Proving Temple's hypothesis for ¹A₁, ³B₂ and ¹B₂ in LiHe₂⁵⁺ (isosceles triangle with apex angle 120°, R = 2 bohr)

Two electrons move in the continuum around fixed nuclei: He(1) and He(2) are each a distance R from Li, at an angle of 120°, where R = 2. In atomic units Ĥ = h₁ + h₂ + 1/r₁₂, with h = −∇²/2 − 2/r_He(1) − 3/r_Li − 2/r_He(2). Energies omit the nuclear repulsion, 2·6/2 + 4/3.464 ≈ 7.155. The point group is C2v, with He(1) at (0, 1.73, −0.43), Li at (0, 0, 0.57) and He(2) at (0, −1.73, −0.43). In each of the sectors ¹A₁ (totally symmetric), ³B₂ (transforming like y) and ¹B₂, the levels are E₀ ≤ E₁ ≤ …, with each multiplet counted once. How much repulsion must a bound on E₁ keep for Temple's inequality to bound E₀?

Bounds are rounded outwards (lower ones and ρ down, upper ones up). Gaps and widths come from the printed numbers, and the gaps are rounded up.

For a normalized ψ of K symmetrized correlated Gaussians, λ = ⟨Ĥ⟩ is an upper bound and r = (Ĥ − λ)ψ is the residual. If λ < ρ ≤ E₁, then (Ĥ − E₀)(Ĥ − ρ) ≥ 0, which gives Temple's E₀ ≥ λ − ‖r‖²/(ρ − λ). Even with half its kinetic energy, h is certified to stay above −12.9. So with T the electrons' kinetic energy and any s > 0, Ĥ + c ≥ (T + s)/2 for c = 25.8 + s/2. Dividing the product by Ĥ + c discounts the residual's short wavelengths, and gives the weighted bound E₀ ≥ λ − μ(ρ + c)/(ρ − λ) for a certified μ ≥ 2⟨r|(T + s)⁻¹|r⟩. Both norms are rounded up far enough to cover the rounding of λ.

The states of h below −1.14 are counted by the eigenvalues above 1 of its Birman–Schwinger kernel. Expanding that in 1950 Sturmians, with a bound on the rest, shows that eigenvalue number 29 is at most 0.991, so there are only 28: 12×a₁ + 7×b₂ + 6×b₁ + 3×a₂. Gaussian orbitals |i⟩ approximate those, and 3×b₂ + 4×a₁ + 2×b₁ + a₂ more, marked °, allow for correlation. Bounds on their residuals prove h ≥ Σ eᵢ|i⟩⟨i| − 1.14(1 − P), where P projects on all 38. These are the main ones used below, with their radius about the centre of charge, their mean inverse distance from each kind of centre (which shows where they sit) and their e:

orbital | √⟨r²⟩ | ⟨1/r_He(1)⟩ | ⟨1/r_Li⟩ | e
1a₁ | 0.796 | 0.51 | 2.99 | −6.522
1b₂ | 1.80 | 1.14 | 0.57 | −4.182
2a₁ | 1.80 | 1.13 | 0.62 | −4.154
3a₁ | 1.6 | 0.59 | 0.81 | −2.905
2b₂ | 1.7 | 0.64 | 0.85 | −2.702
4a₁ | 2.0 | 0.49 | 0.88 | −2.551
5a₁ | 2.3 | 0.49 | 0.58 | −2.147
3b₂ | 2.5 | 0.52 | 0.49 | −2.039
6a₁ | 2.7 | 0.41 | 0.48 | −1.888
6b₂ | 3.5 | 0.35 | 0.40 | −1.415
8b₂° | 2.0 | 0.98 | 0.81 | −0.942
10b₂° | 2.5 | 0.61 | 1.02 | −0.565

Without repulsion a configuration has its bare energy, the sum of its e. A state with an electron outside P is only known to lie above −6.522 − 1.14 = −7.662, a ceiling on every bound from these orbitals. Bazley's projection restores part of the repulsion: by Cauchy–Schwarz, 1/r₁₂ is at least the operator that is (Q r₁₂ Q)⁻¹ on a set Q of configurations and 0 elsewhere, so that replacement lowers every level. A bound is set either by an eigenvalue of the matrix inside Q or by something left outside. Q starts from the lowest two configurations. Each later step adds the lowest one outside if that holds the bound down, and otherwise the one that gains most at that step. The first few give a certificate: with their bare energies D on a diagonal and a rounded matrix M ≥ Q r₁₂ Q, completing squares in D + M⁻¹ − x leaves as many negative ones as there are eigenvalues below x. That is done with the exact M⁻¹ and shown rounded, without terms under 0.0005, and rounding M and x can leave it a little below the table's row for the same configurations. The conclusions use each table's last row, and not these short certificates. Each table also shows how far below λ the two bounds on E₀ fall with that ρ, rounded up.

¹A₁ has 16·17/2 (a₁⊗a₁) + 10·11/2 (b₂⊗b₂) + 8·9/2 (b₁⊗b₁) + 4·5/2 (a₂⊗a₂) = 237 configurations. With K = 256 (85 s), λ = −11.3245305, ‖r‖² = 0.300, s = 5, c = 28.3 and μ = 9.85×10⁻⁷.

added to Q | its bare energy | ρ set by | ρ | ρ − λ | Temple gap | weighted gap
nothing |  | 1a₁ 2a₁ | −10.676 | 0.6485305 | 0.463 | 0.0000268
(1a₁)² | −6.522 − 6.522 = −13.044 | 1a₁ 2a₁ | −10.676 | 0.6485305 | 0.463 | 0.0000268
1a₁ 2a₁ | −6.522 − 4.154 = −10.676 | Q's matrix | −10.149 | 1.1755305 | 0.256 | 0.0000153
1a₁ 5a₁ | −6.522 − 2.147 = −8.669 | Q's matrix | −10.141 | 1.1835305 | 0.254 | 0.0000152
1a₁ 3a₁ | −6.522 − 2.905 = −9.427 | Q's matrix | −10.135 | 1.1895305 | 0.253 | 0.0000151
1a₁ 4a₁ | −6.522 − 2.551 = −9.073 | Q's matrix | −10.129 | 1.1955305 | 0.251 | 0.0000150
1a₁ 6a₁ | −6.522 − 1.888 = −8.410 | Q's matrix | −10.125 | 1.1995305 | 0.251 | 0.0000150
all 237 |  | Q's matrix | −10.094 | 1.2305305 | 0.244 | 0.0000146

Dropping the repulsion already gives ρ > λ. For the first three, with x = −10.142:

rows of M | rows of M⁻¹, to four decimals | diagonal of D + M⁻¹ − x
0.736  −0.164  −0.030 | 1.3867  0.1200  0.0314 | −1.5153
−0.164  1.965  −0.270 | 0.1200  0.5274  0.0619 | −0.0066
−0.030  −0.270  2.360 | 0.0314  0.0619  0.4312 | 1.9042

The quadratic form is about 1.904(v₃ + 0.016v₁ + 0.032v₂)² − 1.516(v₁ − 0.079v₂)² + 0.0008v₂². Outside Q nothing is below 1a₁ 3a₁ at −9.427, so E₁ ≥ −10.142, against the table's −10.141.

³B₂ has 16·10 (a₁⊗b₂) + 8·4 (b₁⊗a₂) = 192 configurations. With K = 256 (77 s), λ = −10.1139910, ‖r‖² = 0.239, s = 5, c = 28.3 and μ = 2.20×10⁻⁶.

added to Q | its bare energy | ρ set by | ρ | ρ − λ | Temple gap | weighted gap
nothing |  | 1a₁ 2b₂ | −9.224 | 0.8899910 | 0.269 | 0.0000472
1a₁ 1b₂ | −6.522 − 4.182 = −10.704 | 1a₁ 2b₂ | −9.224 | 0.8899910 | 0.269 | 0.0000472
1a₁ 2b₂ | −6.522 − 2.702 = −9.224 | Q's matrix | −8.602 | 1.5119910 | 0.159 | 0.0000287
1a₁ 6b₂ | −6.522 − 1.415 = −7.937 | Q's matrix | −8.590 | 1.5239910 | 0.157 | 0.0000285
1a₁ 10b₂° | −6.522 − 0.565 = −7.087 | Q's matrix | −8.577 | 1.5369910 | 0.156 | 0.0000283
1a₁ 8b₂° | −6.522 − 0.942 = −7.464 | Q's matrix | −8.570 | 1.5439910 | 0.155 | 0.0000282
2b₂ 4a₁ | −2.702 − 2.551 = −5.253 | Q's matrix | −8.566 | 1.5479910 | 0.155 | 0.0000281
all 192 |  | Q's matrix | −8.542 | 1.5719910 | 0.153 | 0.0000277

Dropping the repulsion already gives ρ > λ. For the first three, with x = −8.591:

rows of M | rows of M⁻¹, to four decimals | diagonal of D + M⁻¹ − x
1.988  −0.309  0.010 | 0.5182  0.0982  0.0100 | −1.5948
−0.309  1.671  −0.391 | 0.0982  0.6340  0.0743 | 0.0010
0.010  −0.391  3.324 | 0.0100  0.0743  0.3095 | 0.9635

The quadratic form is about −1.595(v₁ − 0.062v₂ − 0.006v₃)² + 0.964(v₃ + 0.078v₂)² + 0.0012v₂². Outside Q nothing is below 1a₁ 3b₂ at −8.561, so E₁ ≥ −8.591, against the table's −8.590.

¹B₂ has 16·10 (a₁⊗b₂) + 8·4 (b₁⊗a₂) = 192 configurations. With K = 256 (74 s), λ = −10.0945869, ‖r‖² = 0.243, s = 5, c = 28.3 and μ = 2.62×10⁻⁶.

added to Q | its bare energy | ρ set by | ρ | ρ − λ | Temple gap | weighted gap
nothing |  | 1a₁ 2b₂ | −9.224 | 0.8705869 | 0.280 | 0.0000575
1a₁ 1b₂ | −6.522 − 4.182 = −10.704 | 1a₁ 2b₂ | −9.224 | 0.8705869 | 0.280 | 0.0000575
1a₁ 2b₂ | −6.522 − 2.702 = −9.224 | 1a₁ 3b₂ | −8.561 | 1.5335869 | 0.159 | 0.0000338
1a₁ 3b₂ | −6.522 − 2.039 = −8.561 | Q's matrix | −8.547 | 1.5475869 | 0.158 | 0.0000335
1a₁ 6b₂ | −6.522 − 1.415 = −7.937 | Q's matrix | −8.530 | 1.5645869 | 0.156 | 0.0000332
1a₁ 10b₂° | −6.522 − 0.565 = −7.087 | Q's matrix | −8.506 | 1.5885869 | 0.153 | 0.0000327
1a₁ 8b₂° | −6.522 − 0.942 = −7.464 | Q's matrix | −8.492 | 1.6025869 | 0.152 | 0.0000324
all 192 |  | Q's matrix | −8.473 | 1.6215869 | 0.150 | 0.0000321

Dropping the repulsion already gives ρ > λ. For the first three, with x = −8.548:

rows of M | rows of M⁻¹, to four decimals | diagonal of D + M⁻¹ − x
1.946  −0.371  −0.231 | 0.5463  0.1337  0.0585 | −1.6097
−0.371  1.569  −0.122 | 0.1337  0.6726  0.0463 | −0.0034
−0.231  −0.122  2.438 | 0.0585  0.0463  0.4180 | 0.4050

The quadratic form is about −1.610(v₁ − 0.083v₂ − 0.036v₃)² + 0.407(v₃ + 0.126v₂)² + 0.0012v₂². Outside Q nothing is below 1b₂ 2a₁ at −8.336, so E₁ ≥ −8.548, against the table's −8.547.

Below, E₀ is enclosed by λ and the smallest gap. Separate Ritz calculations bound E₁ from above. The width of E₀'s enclosure is given relative to the ionization energy (the ion's ground energy, from a separate trial function, less this level's upper bound: −6.509 + 11.324 = 4.815 for ¹A₁, −6.509 + 10.113 = 3.604 for ³B₂, −6.509 + 10.094 = 3.585 for ¹B₂).

sector | leading configurations of E₀ → E₁ (uncertified) | E₀ | width | E₁ | E₁ − E₀
¹A₁ | (1a₁)² (95%) → 1a₁ 2a₁ (95%) | [−11.3245451, −11.3245305] | 0.00030% | [−10.094, −10.017] | [1.230, 1.308]
³B₂ | 1a₁ 1b₂ (99%) → 1a₁ 2b₂ (95%) | [−10.1140187, −10.1139910] | 0.00077% | [−8.542, −8.502] | [1.571, 1.613]
¹B₂ | 1a₁ 1b₂ (98%) → 1a₁ 2b₂ (88%) | [−10.0946190, −10.0945869] | 0.00090% | [−8.473, −8.414] | [1.621, 1.681]

The second Ritz value of ψ's Gaussians, −8.492 in ³B₂ and −8.392 in ¹B₂, is above E₁ and would be a false ρ. With only ³A₁ ≥ −10.146 from Bazley's projection, this does not prove ³B₂ to be the lowest triplet.